Testing 13 moments of three boson modes

The a are boson annihilation operators. Does any state have these means?
  (a) ⟨a₁a₃⟩ = 0.2, ⟨a₁a₃³⟩ = −0.4, ⟨a₁†a₁⟩ = 0.56, ⟨a₂†a₂⟩ = 0.08, ⟨a₃†a₃⟩ = 0.3, ⟨a₁a₂²a₃⟩ = 0.4, ⟨a₂†²a₂²⟩ = 0, ⟨a₃†²a₂²⟩ = −0.2, ⟨a₃†²a₃²⟩ = 0.36, ⟨a₁†a₁a₃²⟩ = 0, ⟨a₃†a₁a₂²⟩ = −0.3, ⟨a₃†a₁a₃²⟩ = −0.1, ⟨a₁†a₃†a₁a₃⟩ = 0.1
  (b) ⟨a₁a₃⟩ = −0.6, ⟨a₁a₃³⟩ = 0.2, ⟨a₁†a₁⟩ = 0.1, ⟨a₂†a₂⟩ = 0.08, ⟨a₃†a₃⟩ = 1.32, ⟨a₁a₂²a₃⟩ = 0, ⟨a₂†²a₂²⟩ = 0.08, ⟨a₃†²a₂²⟩ = −0.24, ⟨a₃†²a₃²⟩ = 0.72, ⟨a₁†a₁a₃²⟩ = −0.1, ⟨a₃†a₁a₂²⟩ = 0.1, ⟨a₃†a₁a₃²⟩ = 0, ⟨a₁†a₃†a₁a₃⟩ = 0.1
  (c) ⟨a₁a₃⟩ = −0.2, ⟨a₁a₃³⟩ = −0.8, ⟨a₁†a₁⟩ = 0.75, ⟨a₂†a₂⟩ = 1, ⟨a₃†a₃⟩ = 1.25, ⟨a₁a₂²a₃⟩ = 0.1, ⟨a₂†²a₂²⟩ = 0.3, ⟨a₃†²a₂²⟩ = −0.3, ⟨a₃†²a₃²⟩ = 0.7, ⟨a₁†a₁a₃²⟩ = −0.6, ⟨a₃†a₁a₂²⟩ = 0.1, ⟨a₃†a₁a₃²⟩ = 0.1, ⟨a₁†a₃†a₁a₃⟩ = 0.4
  (d) ⟨a₁a₃⟩ = −0.4, ⟨a₁a₃³⟩ = −0.1, ⟨a₁†a₁⟩ = 0.5, ⟨a₂†a₂⟩ = 0.7, ⟨a₃†a₃⟩ = 0.4, ⟨a₁a₂²a₃⟩ = 0, ⟨a₂†²a₂²⟩ = 0.1, ⟨a₃†²a₂²⟩ = 0.3, ⟨a₃†²a₃²⟩ = 0.6, ⟨a₁†a₁a₃²⟩ = −0.2, ⟨a₃†a₁a₂²⟩ = 0.2, ⟨a₃†a₁a₃²⟩ = −0.2, ⟨a₁†a₃†a₁a₃⟩ = 0.1

(a) For A = x₁·a₃†a₁ + x₂·a₁a₃ + x₃·a₂†² + x₄·a₃†² with real x, every state has ⟨A†A⟩ = xᵀMx ≥ 0. Here Mᵢⱼ is the real part of ⟨Oᵢ†Oⱼ⟩, for the operators O in A. The given means are real, so the adjoint of each operator has the same mean:
  M₁₁ = ⟨a₁†a₁⟩ + ⟨a₁†a₃†a₁a₃⟩; M₁₂ = ⟨a₁†a₁a₃²⟩; M₁₃ = ⟨a₃†a₁a₂²⟩; M₁₄ = 2⟨a₁a₃⟩ + ⟨a₃†a₁a₃²⟩
  M₂₂ = ⟨a₁†a₃†a₁a₃⟩; M₂₃ = ⟨a₁a₂²a₃⟩; M₂₄ = ⟨a₁a₃³⟩
  M₃₃ = 2 + 4⟨a₂†a₂⟩ + ⟨a₂†²a₂²⟩; M₃₄ = ⟨a₃†²a₂²⟩
  M₄₄ = 2 + 4⟨a₃†a₃⟩ + ⟨a₃†²a₃²⟩
With the given numbers, M = [[0.66, 0, −0.3, 0.3], [0, 0.1, 0.4, −0.4], [−0.3, 0.4, 2.32, −0.2], [0.3, −0.4, −0.2, 3.56]]. No principal 2 × 2 minor is negative. Completing squares,
  50xᵀMx = 5(x₂ + 4x₃ − 4x₄)² + (3/11)(11x₁ − 5x₃ + 5x₄)² + (1/3531)(321x₃ + 845x₄)² − (35642/321)x₄².

The squared forms are independent, so a negative coefficient makes xᵀMx negative for some x, and no state has these means. For example, A = −6a₁a₃ + a₃†a₁ + a₂†² − a₃†² demands 4 − 4⟨a₁a₃⟩ + ⟨a₁†a₁⟩ + 4⟨a₂†a₂⟩ + 4⟨a₃†a₃⟩ − 12⟨a₁a₂²a₃⟩ + 2⟨a₃†a₁a₂²⟩ + 12⟨a₁a₃³⟩ − 2⟨a₃†a₁a₃²⟩ − 12⟨a₁†a₁a₃²⟩ + 37⟨a₁†a₃†a₁a₃⟩ − 2⟨a₃†²a₂²⟩ + ⟨a₂†²a₂²⟩ + ⟨a₃†²a₃²⟩ ≥ 0, but 4 − 4·0.2 + 0.56 + 4·0.08 + 4·0.3 − 12·0.4 + 2·(−0.3) + 12·(−0.4) − 2·(−0.1) + 37·0.1 − 2·(−0.2) + 0.36 = −0.26.

(b) With the given numbers, M = [[0.2, −0.1, 0.1, −1.2], [−0.1, 0.1, 0, 0.2], [0.1, 0, 2.4, −0.24], [−1.2, 0.2, −0.24, 8]]. Completing squares,
  50xᵀMx = 5(−x₁ + x₂ + 2x₄)² + 5(x₁ + x₃ − 10x₄)² + (1/115)(115x₃ + 38x₄)² − (15244/115)x₄².

No state has these means: A = 3a₁a₃ + 6a₃†a₁ + a₃†² demands 2 + 24⟨a₁a₃⟩ + 36⟨a₁†a₁⟩ + 4⟨a₃†a₃⟩ + 6⟨a₁a₃³⟩ + 12⟨a₃†a₁a₃²⟩ + 36⟨a₁†a₁a₃²⟩ + 45⟨a₁†a₃†a₁a₃⟩ + ⟨a₃†²a₃²⟩ ≥ 0, but 2 + 24·(−0.6) + 36·0.1 + 4·1.32 + 6·0.2 + 36·(−0.1) + 45·0.1 + 0.72 = −0.7.

(c) With the given numbers, M = [[1.15, −0.6, 0.1, −0.3], [−0.6, 0.4, 0.1, −0.8], [0.1, 0.1, 6.3, −0.3], [−0.3, −0.8, −0.3, 7.7]]. Completing squares,
  20xᵀMx = (1/2)(−6x₁ + 4x₂ + x₃ − 8x₄)² + 5(x₁ + x₃ − 6x₄)² + (1/482)(241x₃ + 56x₄)² − (15546/241)x₄².

No state has these means: A = 6a₁a₃ + 3a₃†a₁ + a₃†² demands 2 + 12⟨a₁a₃⟩ + 9⟨a₁†a₁⟩ + 4⟨a₃†a₃⟩ + 12⟨a₁a₃³⟩ + 6⟨a₃†a₁a₃²⟩ + 36⟨a₁†a₁a₃²⟩ + 45⟨a₁†a₃†a₁a₃⟩ + ⟨a₃†²a₃²⟩ ≥ 0, but 2 + 12·(−0.2) + 9·0.75 + 4·1.25 + 12·(−0.8) + 6·0.1 + 36·(−0.6) + 45·0.4 + 0.7 = −0.55.

(d) With the given numbers, M = [[0.6, −0.2, 0.2, −1], [−0.2, 0.1, 0, −0.1], [0.2, 0, 4.9, 0.3], [−1, −0.1, 0.3, 4.2]]. Completing squares,
  10xᵀMx = (−2x₁ + x₂ − x₄)² + 2(x₁ + x₃ − 6x₄)² + (1/47)(47x₃ + 15x₄)² − (1682/47)x₄².

No state has these means: A = 4a₁a₃ + 3a₃†a₁ + a₃†² demands 2 + 12⟨a₁a₃⟩ + 9⟨a₁†a₁⟩ + 4⟨a₃†a₃⟩ + 8⟨a₁a₃³⟩ + 6⟨a₃†a₁a₃²⟩ + 24⟨a₁†a₁a₃²⟩ + 25⟨a₁†a₃†a₁a₃⟩ + ⟨a₃†²a₃²⟩ ≥ 0, but 2 + 12·(−0.4) + 9·0.5 + 4·0.4 + 8·(−0.1) + 6·(−0.2) + 24·(−0.2) + 25·0.1 + 0.6 = −0.4.